NH⁷⁺ at a bond length of 1.5, 5gσ state: a lower bound for an excited state, by cutting at its nodes

An electron moves around two fixed nuclei on the z axis: A, of charge 7, at z = −0.75, and B, of charge 1, at z = 0.75. Its distances are a from A and b from B. In atomic units, without the constant Coulomb energy between A and B,
  H = −∇²/2 + V, with V = −7/a − 1/b.
Use the prolate spheroidal coordinates λ = 2(a + b)/3 and μ = 2(a − b)/3, and let p = λ² − μ², so that λ ≥ 1, −1 ≤ μ ≤ 1 and V = 8μ/p − 32λ/(3p). The eigenfunctions with angular momentum 0 about the axis can be taken to be a function of λ times a function of μ. E is the energy of the one with no nodes in λ and four nodes in μ, named here by its united-atom limit. Numerically, E ≈ −1.30595 (computed). The task is to prove E ≥ −1.31 without a basis set.

On functions of λ and μ, 1.125p(H + 1.31) acts as the sum of
  L = −(λ² − 1)∂²/∂λ² − 2λ∂/∂λ + 1.47375λ² − 12λ and
  M = −(1 − μ²)∂²/∂μ² + 2μ∂/∂μ + 9μ − 1.47375μ².
Let F be L's eigenvalue with no nodes, and G be M's with four nodes. If −1.31 is replaced by a higher energy, F + G falls, because p > 0, and it vanishes at E. So the claim is that F + G ≥ 0. Numerically F ≈ −19.7125 and G ≈ 19.7769, so the two lower bounds can afford to lose 0.0644 between them.

To bound an eigenvalue with n nodes, cut the range at any n points. Vanishing there is n conditions, so by the min–max principle the eigenvalue is at least the lowest of the pieces' own lowest eigenvalues, for functions that vanish at the cuts. Nothing is lost if the cuts are at the true nodes. By Barta's inequality, a piece's lowest eigenvalue is at least the infimum of w = Lφ/φ, or Mφ/φ, for any smooth φ that is positive inside it. Take φ to be exp(−S) times a factor that vanishes at the cuts, with separate coefficients in S on each piece. Each round works on one variable, and first tries moving its cuts, if any are free to move. If there are none, or that wins back too little of the loss, it adds a term instead. The terms to try are drawn at random from a short list, with some constants sized from the computed mean of λ. They are judged by the total over the pieces, since moving the cuts can share out a gain. Optimized values are only computed. The losses come from the printed numbers, as does the final percentage, which is rounded up.

λ needs no cut.
On λ ≥ 1, with φ = exp(−αλ),
  w = −α²(λ² − 1) + (2α − 12)λ + 1.47375λ².
The best choice is α ≈ 0.261, for which inf w ≈ −23.4.

First cut μ at the nodes of the united atom's spherical harmonic, μ = −0.86, −0.34, 0.34 and 0.86.
On −1 ≤ μ ≤ −0.86, with φ = (−0.86 − μ) exp(−αμ),
  w = −α²(1 − μ²) + (9 − 2α)μ − 1.47375μ² − 2α(1 − μ²)/(−0.86 − μ) − 2μ/(−0.86 − μ).
The best choice is α ≈ 2.97, for which inf w ≈ 9.6.
On −0.86 ≤ μ ≤ −0.34, with φ = (0.86 + μ)(−0.34 − μ) exp(−αμ),
  w = −α²(1 − μ²) + (9 − 2α)μ − 1.47375μ² − (−2 + 2.4μ + 6μ²)/((0.86 + μ)(−0.34 − μ)) + 2α(1 − μ²)(−1.2 − 2μ)/((0.86 + μ)(−0.34 − μ)).
The best choice is α ≈ 1.87, for which inf w ≈ 13.0.
On −0.34 ≤ μ ≤ 0.34, with φ = (0.34 + μ)(0.34 − μ) exp(−αμ),
  w = −α²(1 − μ²) + (9 − 2α)μ − 1.47375μ² − (6μ² − 2)/((0.34 + μ)(0.34 − μ)) − 4αμ(1 − μ²)/((0.34 + μ)(0.34 − μ)).
The best choice is α ≈ 0.190, for which inf w ≈ 17.3.
On 0.34 ≤ μ ≤ 0.86, with φ = (0.86 − μ)(μ − 0.34) exp(−αμ),
  w = −α²(1 − μ²) + (9 − 2α)μ − 1.47375μ² − (−2 − 2.4μ + 6μ²)/((0.86 − μ)(μ − 0.34)) + 2α(1 − μ²)(1.2 − 2μ)/((0.86 − μ)(μ − 0.34)).
The best choice is α ≈ −1.47, for which inf w ≈ 24.2.
On 0.86 ≤ μ ≤ 1, with φ = (μ − 0.86) exp(−αμ),
  w = −α²(1 − μ²) + (9 − 2α)μ − 1.47375μ² + 2α(1 − μ²)/(μ − 0.86) + 2μ/(μ − 0.86).
The best choice is α ≈ −2.70, for which inf w ≈ 26.9.

Round 1. The bounds lose 3.7 on F and 10 on G, so work on G. The lowest piece is −1 ≤ μ ≤ −0.86. A piece's level rises as it shrinks, so adjust the cuts numerically, towards equal bounds. Rounded, the new cuts are at μ = −0.903, −0.506, 0.106 and 0.768, and inf w on the pieces is 18.48, 18.67, 18.56, 18.63 and 18.59.

Round 2. The bounds lose 3.7 on F and 1.3 on G, so work on F. The best S is about 0.26λ, for which w is −10.9, −14.7, −20.3, −21.6 and 31.0 at λ = 1.1, 1.6, 2.6, 5.2 and 10.3. Try another term in S:
  term | inf w
  λ² | not tried, as it would send w to −∞ for large λ
  1/(5 + λ) | −20.548
  ln(1 + λ) | −20.512
  1/λ | −21.030
  1/(1 + λ) | −19.961
Keep 1/(1 + λ), so that S = αλ + β/(1 + λ).

Round 3. The bounds lose 0.25 on F and 1.3 on G, so work on G. An attempt to move the cuts gains little. The piece whose bound is furthest below its own computed level is −0.506 ≤ μ ≤ 0.106, where the best S is about 0.5μ, for which w is 89.7, 21.6, 18.6, 22.2 and 54.5 at μ = −0.48, −0.34, −0.2, −0.07 and 0.06. Try another term in S:
  term | inf w on each piece
  μ² | 18.75, 19.45, 21.45, 19.65, 18.82
  1/(2 − μ) | 18.76, 19.51, 20.83, 19.29, 18.79
  1/(2 + μ) | 18.74, 19.27, 21.67, 19.87, 18.83
  μ⁶ | 18.73, 19.10, 18.96, 18.84, 18.78
Keep 1/(2 + μ), which has the highest total, so that S = αμ + β/(2 + μ).

Round 4. The bounds lose 0.25 on F and 1.0 on G, so work on G. The lowest piece is −1 ≤ μ ≤ −0.903. A piece's level rises as it shrinks, so adjust the cuts numerically, towards equal bounds. Rounded, the new cuts are at μ = −0.9059, −0.5166, 0.1222 and 0.782, and inf w on the pieces is 19.648, 19.650, 19.655, 19.655 and 19.649.

Round 5. The bounds lose 0.25 on F and 0.13 on G, so work on F. The best S is about 0.809λ + 14.4/(1 + λ), for which w is −17.43, −19.82, −19.78, −19.80 and −1.75 at λ = 1.1, 1.6, 2.6, 5.2 and 10.3. Try another term in S:
  term | inf w
  ln(5 + λ) | −19.771
  ln(1 + λ) | −19.790
  1/λ | −19.880
  ln(λ) | −19.760
Keep ln(λ), so that S = αλ + β/(1 + λ) + γ ln(λ).

Round 6. The bounds lose 0.048 on F and 0.13 on G, so work on G. An attempt to move the cuts gains little. The piece whose bound is furthest below its own computed level is −0.9059 ≤ μ ≤ −0.5166, where the best S is about 3.5184μ + 1.24/(2 + μ), for which w is 20.10, 19.93, 19.65, 20.20 and 28.77 at μ = −0.89, −0.8, −0.71, −0.63 and −0.55. Try another term in S:
  term | inf w on each piece
  ln(1 + μ²) | 19.681, 19.974, 19.670, 19.764, 19.660
  μ³ | 19.679, 19.916, 19.696, 19.770, 19.660
  μ⁶ | 19.680, 19.935, 19.659, 19.744, 19.659
Keep ln(1 + μ²), which has the highest total, so that S = αμ + β/(2 + μ) + γ ln(1 + μ²).

Round 7. The bounds lose 0.048 on F and 0.12 on G, so work on G. The lowest piece is 0.782 ≤ μ ≤ 1. A piece's level rises as it shrinks, so adjust the cuts numerically, towards equal bounds. Rounded, the new cuts are at μ = −0.9061, −0.5149, 0.1234 and 0.7833, and inf w on the pieces is 19.746, 19.740, 19.737, 19.738 and 19.742.

Round 8. The bounds lose 0.048 on F and 0.040 on G, so work on F. The best S is about 1.17λ + 1.76/(1 + λ) − 3.4 ln(λ), for which w is −16.981, −19.236, −19.759, −19.760 and −18.329 at λ = 1.1, 1.6, 2.6, 5.2 and 10.3. Try another term in S:
  term | inf w
  1/(5 + λ) | −19.7496
  λ³ | not tried, as it would send w to −∞ for large λ
  ln(1 + λ) | −19.7329
  1/λ | −19.7297
  λ² | not tried, as it would send w to −∞ for large λ
Keep 1/λ, so that S = αλ + β/(1 + λ) + γ ln(λ) + δ/λ.

Round 9. The bounds lose 0.017 on F and 0.040 on G, so work on G. An attempt to move the cuts gains little. The piece whose bound is furthest below its own computed level is −0.5149 ≤ μ ≤ 0.1234, where the best S is about 2.93782μ + 7.64/(2 + μ) + 0.18 ln(1 + μ²), for which w is 24.149, 19.738, 19.819, 19.747 and 22.517 at μ = −0.48, −0.34, −0.2, −0.06 and 0.07. Try another term in S:
  term | inf w on each piece
  μ⁴ | 19.746, 19.746, 19.857, 19.742, 19.742
  μ² | 19.746, 19.745, 19.787, 19.766, 19.742
  ln(2 + μ) | 19.746, 19.745, 19.803, 19.768, 19.742
  μ³ | 19.746, 19.745, 19.853, 19.760, 19.742
Keep μ³, which has the highest total, so that S = αμ + β/(2 + μ) + γ ln(1 + μ²) + δμ³.

The bounds are now about −19.7297 and 19.7422, whose sum is safely positive. So it is enough to prove F ≥ −19.736 and G ≥ 19.736. On each piece, try subsets of the terms, and keep the fewest that leave room for rounding. Round their coefficients one at a time, optimizing the rest again. With these rounded coefficients, each piece's inequality is one for a polynomial on an interval, and is proved by Bernstein subdivision:
  λ ≥ 1: φ = exp(−S) with S = 1.212λ − 2.45/(1 + λ) − 4 ln(λ) + 1/λ gives w ≥ −19.736
  −1 ≤ μ ≤ −0.9061: φ = (−0.9061 − μ) exp(−S) with S = 41.12μ + 2.66/(2 + μ) + 34 ln(1 + μ²) gives w ≥ 19.736
  −0.9061 ≤ μ ≤ −0.5149: φ = (0.9061 + μ)(−0.5149 − μ) exp(−S) with S = 5.34μ + 2.4 ln(1 + μ²) − 0.18μ³ gives w ≥ 19.736
  −0.5149 ≤ μ ≤ 0.1234: φ = (0.5149 + μ)(0.1234 − μ) exp(−S) with S = 3.555μ + 10/(2 + μ) + 0.4μ³ gives w ≥ 19.736
  0.1234 ≤ μ ≤ 0.7833: φ = (0.7833 − μ)(μ − 0.1234) exp(−S) with S = 1.38μ + 13.3/(2 + μ) − 0.1μ³ gives w ≥ 19.736
  0.7833 ≤ μ ≤ 1: φ = (μ − 0.7833) exp(−S) with S = −7.953μ + 5.5 ln(1 + μ²) + 0.32μ³ gives w ≥ 19.736
Hence F + G ≥ 0, and E ≥ −1.31, which is within 0.32% of the computed E.